Bounds on ground-state properties from bounds on energies: [H₂B···H···SH]⁻ with H1 1.86 Å from B and 1.37 Å from S (singlet), in 6-31G

The reacting complex [H₂B···H···SH]⁻, with H1 1.86 Å from B and 1.37 Å from S, in a straight line. Its nuclei are fixed at these points, in Å:
H1 0.045 −0.367 0
B 0.004 −2.227 0
H3 1 −2.831 0
H4 −1.017 −2.787 0
S 0.075 1.002 0
H6 −1.249 1.086 0
We keep 14 electrons in 24 localized RHF/6-31G orbitals, and freeze 12 core electrons. Filled in Hartree–Fock: 1 = σ(H1–B), 2 = σ(H1–S), 3 = σ(B–H3), 4 = σ(B–H4), 5 = sp(S), 6 = pz(S), 7 = σ(S–H6). Empty: 8 = σ*(B–H1–S), 9 = pz(B), 10 = σ*(B–H3), 11 = σ*(B–H4), 12 = σ*(S–H6). Outer (empty, and beyond the valence shells): 13 = s on H1; 14–17 = s, px, py, pz on B; 18 = s on H3; 19 = s on H4; 20–23 = s, px, py, pz on S; 24 = s on H6.

H is the Hamiltonian in these orbitals, defined by its integrals rounded to doubles, and E₀ is its lowest singlet energy, in this finite basis and not the continuum. Energies are in millihartree, measured from the Hartree–Fock energy, rounded to −424.32563 hartree. Hartree–Fock means the solution that our iterations reach, which need not be the lowest. Bounds are proved, rounding errors included, and other numbers are only computed. The bounds are rounded outwards, and the windows between them come from the printed numbers. A solve can stop short of its optimum, usually by under 0.1 millihartree, so two solves of the same program can differ slightly.

A lower bound L comes from a semidefinite program that writes H − L as a sum of squares, plus terms that vanish at this electron number and spin. The P, Q and G conditions supply the squares O†O in which O is a sum of terms a_p a_q (P), of terms a†_p a†_q (Q), or of terms a†_p a_q and a constant (G). The T2′ condition supplies (C + u)†(C + u) + (C + v)(C + v)†, whose three-body parts cancel. Here C is a sum of cubic terms a†_p a_q a_r, and u and v are sums of single annihilators. We use the doublet part of T2′, in which C has spin ½ and is a sum of terms E_pq a_r, where E_pq = a†_p↑ a_q↑ + a†_p↓ a_q↓. The dual program minimizes the energy over one- and two-electron density matrices that give the vanishing terms a zero mean and no allowed square a negative one. No real state need have these relaxed density matrices.

An upper bound comes from a trial state, for which we try two or more choices of orbitals and starting point, suggested by a rough solve with T2′, and keep the most promising. Apart from the bound, we compute the state's second-order perturbation correction, from a random sample of its terms if there are too many to sum. After the rough solve, each solve starts near the trial state's density matrices or from an earlier solution, so a relaxed value that hardly affects the lower bound can stay too close to the trial state's.

A selected-CI trial state of about 1 million determinants in localized orbitals gives E₀ ≤ −147.65, and second-order perturbation theory would lower its energy by 0.33. P, Q and G give E₀ ≥ −196.65, so the window between the bounds is 49.00 wide. Adding T2′ gives E₀ ≥ −149.26, a window of 1.61.

To bound the mean of an observable A, let E(λ) be the lowest singlet energy of H + λ(A − m), where m is the trial state's mean, rounded. Every lowest singlet of H has E(λ) ≤ E₀ + λ(⟨A⟩ − m), and E₀ ≤ U = −147.65. So a lower bound L on E(λ) gives ⟨A⟩ ≥ m − (U − L)/λ if λ > 0, and ⟨A⟩ ≤ m + (U − L)/|λ| if λ < 0.

If the window is W at λ = 0 and L falls by χλ²/2, the best |λ| is √(2W/χ), which bounds ⟨A⟩ to within √(2Wχ). We estimate χ as 2σ²/Δ, where σ² is the squared norm of (A − m)ψ and Δ is its mean excitation energy, both within the determinants of the trial state ψ. Each solve also gives the relaxed mean of A, and so that of H itself, which is L − λ(relaxed mean of A − m). At the best λ this equals U. So we raise |λ| if it lies below U, and lower |λ| if it lies above. For each sign we stop when it is near U, when the relaxed mean of A is nearly at the end of its range, or after four tries.

Observable 1 is the occupation of σ(H1–B). Its mean is 2.000 in Hartree–Fock and m = 1.919 in the trial state. The relaxed density matrices give 1.783 with P, Q and G, and 1.912 with T2′. Here σ² = 0.14 and Δ = 670, so χ ≈ 4.2×10⁻⁴.

With P, Q and G, W ≈ 49, so we start at |λ| = 480 and expect ±0.20.
λ | relaxed mean of A | E(λ) ≥ | ⟨A⟩ | relaxed mean of H − U
480 | 0.109 | −885.78 | ≥ m − 738.13/480 ≥ 0.381 | 131
230 | 0.247 | −446.25 | ≥ m − 298.60/230 ≥ 0.620 | 86
130 | 0.553 | −290.02 | ≥ m − 142.37/130 ≥ 0.823 | 35
97 | 0.844 | −249.48 | ≥ m − 101.83/97 ≥ 0.869 | 2
−480 | 1.975 | −207.08 | ≤ m + 59.43/480 ≤ 2.043 | −33
−870 | 1.985 | −231.18 | ≤ m + 83.53/870 ≤ 2.016 | −26
−1300 | 1.990 | −260.77 | ≤ m + 113.12/1300 ≤ 2.007 | −21
−1800 | 1.993 | −297.16 | ≤ m + 149.51/1800 ≤ 2.003 | −16
So 0.869 ≤ ⟨A⟩ ≤ 2.003. The upper end is no news, as A ≤ 2 in any state.

With T2′, W ≈ 1.6, so we start at |λ| = 87 and expect ±0.037.
λ | relaxed mean of A | E(λ) ≥ | ⟨A⟩ | relaxed mean of H − U
87 | 0.891 | −178.64 | ≥ m − 30.99/87 ≥ 1.562 | 58.4
12 | 1.895 | −149.43 | ≥ m − 1.78/12 ≥ 1.770 | −1.5
28 | 1.853 | −150.12 | ≥ m − 2.47/28 ≥ 1.830 | −0.6
35 | 1.822 | −150.68 | ≥ m − 3.03/35 ≥ 1.832 | 0.4
−87 | 1.954 | −151.00 | ≤ m + 3.35/87 ≤ 1.958 | −0.3
So 1.832 ≤ ⟨A⟩ ≤ 1.958.

Observable 2 is the product S·S′ of the spins in the orbitals (σ(B–H4) ± σ*(B–H4))/√2, which lie mostly at the bond's two ends. Its mean is −0.375 in Hartree–Fock and m = −0.426 in the trial state. The relaxed density matrices give −0.442 with P, Q and G, and −0.426 with T2′. Here σ² = 0.14 and Δ = 1700, so χ ≈ 1.6×10⁻⁴.

With P, Q and G, W ≈ 49, so we start at |λ| = 780 and expect ±0.13.
λ | relaxed mean of A | E(λ) ≥ | ⟨A⟩ | relaxed mean of H − U
780 | −0.556 | −256.95 | ≥ m − 109.30/780 ≥ −0.567 | −8
−780 | −0.055 | −296.83 | ≤ m + 149.18/780 ≤ −0.234 | 140
−370 | −0.328 | −211.40 | ≤ m + 63.75/370 ≤ −0.253 | −27
−490 | −0.287 | −225.49 | ≤ m + 77.84/490 ≤ −0.267 | −10
So −0.567 ≤ ⟨A⟩ ≤ −0.267.

With T2′, W ≈ 1.6, so we start at |λ| = 140 and expect ±0.023.
λ | relaxed mean of A | E(λ) ≥ | ⟨A⟩ | relaxed mean of H − U
140 | −0.451 | −151.02 | ≥ m − 3.37/140 ≥ −0.451 | 0.1
−140 | −0.399 | −151.13 | ≤ m + 3.48/140 ≤ −0.401 | 0.3
So −0.451 ≤ ⟨A⟩ ≤ −0.401.

Observable 3 is the kinetic energy of the electrons that aren't frozen, in hartree. Its mean is 17.954 in Hartree–Fock and m = 18.061 in the trial state. The relaxed density matrices give 18.066 with P, Q and G, and 18.064 with T2′. Here σ² = 18 and Δ = 1100, so χ ≈ 0.033.

With P, Q and G, W ≈ 49, so we start at |λ| = 54 and expect ±1.8.
λ | relaxed mean of A | E(λ) ≥ | ⟨A⟩ | relaxed mean of H − U
54 | 16.164 | −248.75 | ≥ m − 101.10/54 ≥ 16.188 | 1
−54 | 20.206 | −253.57 | ≤ m + 105.92/54 ≤ 20.023 | 10
So 16.188 ≤ ⟨A⟩ ≤ 20.023.

With T2′, W ≈ 1.6, so we start at |λ| = 9.8 and expect ±0.32.
λ | relaxed mean of A | E(λ) ≥ | ⟨A⟩ | relaxed mean of H − U
9.8 | 17.698 | −151.02 | ≥ m − 3.37/9.8 ≥ 17.717 | 0.2
−9.8 | 18.438 | −151.11 | ≤ m + 3.46/9.8 ≤ 18.415 | 0.2
So 17.717 ≤ ⟨A⟩ ≤ 18.415.

Observable 4 is the number of electrons in the outer orbitals. Its mean is 0.000 in Hartree–Fock and m = 0.071 in the trial state. The relaxed density matrices give 0.119 with P, Q and G, and 0.075 with T2′. Here σ² = 0.12 and Δ = 1700, so χ ≈ 1.4×10⁻⁴.

With P, Q and G, W ≈ 49, so we start at |λ| = 840 and expect ±0.12.
λ | relaxed mean of A | E(λ) ≥ | ⟨A⟩ | relaxed mean of H − U
840 | 0.030 | −207.09 | ≥ m − 59.44/840 ≥ 0.000 | −25
1200 | 0.021 | −223.71 | ≥ m − 76.06/1200 ≥ 0.007 | −16
1500 | 0.016 | −239.55 | ≥ m − 91.90/1500 ≥ 0.009 | −9
−840 | 8.461 | −2373.01 | ≤ m + 2225.36/840 ≤ 2.721 | 4822
−84 | 0.150 | −201.88 | ≤ m + 54.23/84 ≤ 0.717 | −48
−230 | 0.264 | −220.24 | ≤ m + 72.59/230 ≤ 0.387 | −28
−300 | 0.417 | −238.27 | ≤ m + 90.62/300 ≤ 0.374 | 13
So 0.009 ≤ ⟨A⟩ ≤ 0.374.

With T2′, W ≈ 1.6, so we start at |λ| = 150 and expect ±0.021.
λ | relaxed mean of A | E(λ) ≥ | ⟨A⟩ | relaxed mean of H − U
150 | 0.055 | −150.30 | ≥ m − 2.65/150 ≥ 0.053 | −0.2
−150 | 0.111 | −152.21 | ≤ m + 4.56/150 ≤ 0.102 | 1.4
−110 | 0.099 | −150.87 | ≤ m + 3.22/110 ≤ 0.101 | −0.1
So 0.053 ≤ ⟨A⟩ ≤ 0.101.

Observable 5 is the ionic weight, the sum of n↑n↓ over the orbitals (σ(S–H6) ± σ*(S–H6))/√2, which lie mostly at the bond's two ends. Its mean is 0.500 in Hartree–Fock and m = 0.405 in the trial state. The relaxed density matrices give 0.399 with P, Q and G, and 0.405 with T2′. Here σ² = 0.24 and Δ = 1400, so χ ≈ 3.4×10⁻⁴.

With P, Q and G, W ≈ 49, so we start at |λ| = 540 and expect ±0.18.
λ | relaxed mean of A | E(λ) ≥ | ⟨A⟩ | relaxed mean of H − U
540 | 0.227 | −249.65 | ≥ m − 102.00/540 ≥ 0.216 | −6
−540 | 1.784 | −434.97 | ≤ m + 287.32/540 ≤ 0.938 | 457
−150 | 0.495 | −201.85 | ≤ m + 54.20/150 ≤ 0.767 | −41
−260 | 0.624 | −218.43 | ≤ m + 70.78/260 ≤ 0.678 | −14
−300 | 0.694 | −228.60 | ≤ m + 80.95/300 ≤ 0.675 | 6
So 0.216 ≤ ⟨A⟩ ≤ 0.675.

With T2′, W ≈ 1.6, so we start at |λ| = 97 and expect ±0.033.
λ | relaxed mean of A | E(λ) ≥ | ⟨A⟩ | relaxed mean of H − U
97 | 0.368 | −151.05 | ≥ m − 3.40/97 ≥ 0.369 | 0.2
−97 | 0.444 | −151.12 | ≤ m + 3.47/97 ≤ 0.441 | 0.3
So 0.369 ≤ ⟨A⟩ ≤ 0.441.

Observable 6 is the number of electrons in the orbitals that Hartree–Fock leaves empty. Its mean is 0.000 in Hartree–Fock and m = 0.226 in the trial state. The relaxed density matrices give 0.451 with P, Q and G, and 0.241 with T2′. Here σ² = 0.44 and Δ = 1300, so χ ≈ 6.8×10⁻⁴.

With P, Q and G, W ≈ 49, so we start at |λ| = 380 and expect ±0.26.
λ | relaxed mean of A | E(λ) ≥ | ⟨A⟩ | relaxed mean of H − U
380 | 0.110 | −208.83 | ≥ m − 61.18/380 ≥ 0.065 | −17
480 | 0.091 | −221.47 | ≥ m − 73.82/480 ≥ 0.072 | −9
−380 | 4.290 | −1047.75 | ≤ m + 900.10/380 ≤ 2.595 | 644
−88 | 1.736 | −269.39 | ≤ m + 121.74/88 ≤ 1.610 | 11
So 0.072 ≤ ⟨A⟩ ≤ 1.610.

With T2′, W ≈ 1.6, so we start at |λ| = 69 and expect ±0.047.
λ | relaxed mean of A | E(λ) ≥ | ⟨A⟩ | relaxed mean of H − U
69 | 0.172 | −151.05 | ≥ m − 3.40/69 ≥ 0.176 | 0.3
−69 | 1.418 | −176.16 | ≤ m + 28.51/69 ≤ 0.640 | 53.7
−9.8 | 0.263 | −149.50 | ≤ m + 1.85/9.8 ≤ 0.415 | −1.5
−23 | 0.312 | −150.27 | ≤ m + 2.62/23 ≤ 0.340 | −0.6
−29 | 0.348 | −150.88 | ≤ m + 3.23/29 ≤ 0.338 | 0.3
So 0.176 ≤ ⟨A⟩ ≤ 0.338.